Which solvable potential comes closest to an algebraic well?

In the continuum in three dimensions, H = −∇² + V(r) (ħ = 1, mass ½), with V(r) = −4/(1 + r⁴). With n radial nodes, bound the level (n = 0, ℓ = 0) by pointwise comparison with solvable potentials. Errors, in brackets, are relative to the binding energy.

Bounds are rounded outwards (lower ones down, upper ones up). Errors and the gap come from the printed numbers.

Let U be V plus the centrifugal term. If U − W ≥ c everywhere, min–max puts each level above c plus W's level, and U − W ≤ c puts it below. Each c is proved in interval arithmetic, for rounded parameters. Only some of the forms tried are listed. On each side the last is the best, leaving aside any that barely improves on a simpler one. Errors are measured from the middle of the node count's interval.

For n = 0, ℓ = 0, U = −4/(1 + r⁴), and a validated node count gives −0.4894 < E < −0.4893.
- The Pöschl–Teller form, W = α²s(s − 1)/sinh²(αr) − α²b(b + 1) sech²(αr), has the level −α²(b − s − 2n)² if b > s + 2n. With α = 1.1, s = 1 and b = 1.71: W = −5.607261 sech²(1.1r) and U − W ≥ −0.0332, tightest at r ≈ 0.84 and 3.1. Adding −(1.1·0.71)² ≈ −0.6100 gives E ≥ −0.644 (32%).
- Pöschl–Teller, with α = 1.1, s = 1.1 and b = 1.7: W = 0.1331/sinh²(1.1r) − 5.5539 sech²(1.1r) and U − W ≤ 0.082, tightest at r ≈ 1.5. Adding −(1.1·0.6)² ≈ −0.4356 gives E ≤ −0.353 (28%).
The gap is 59%. This is how far the two best curves lie from U:
r | 0.32 | 0.67 | 1.2 | 2.2 | 3.7
probability inside r | 2% | 15% | 47% | 85% | 98%
Pöschl–Teller, below | 1.041 | 0.105 | 0.126 | 0.044 | 0.019
Pöschl–Teller, above | 0.153 | 0.248 | 0.046 | 0.077 | 0.097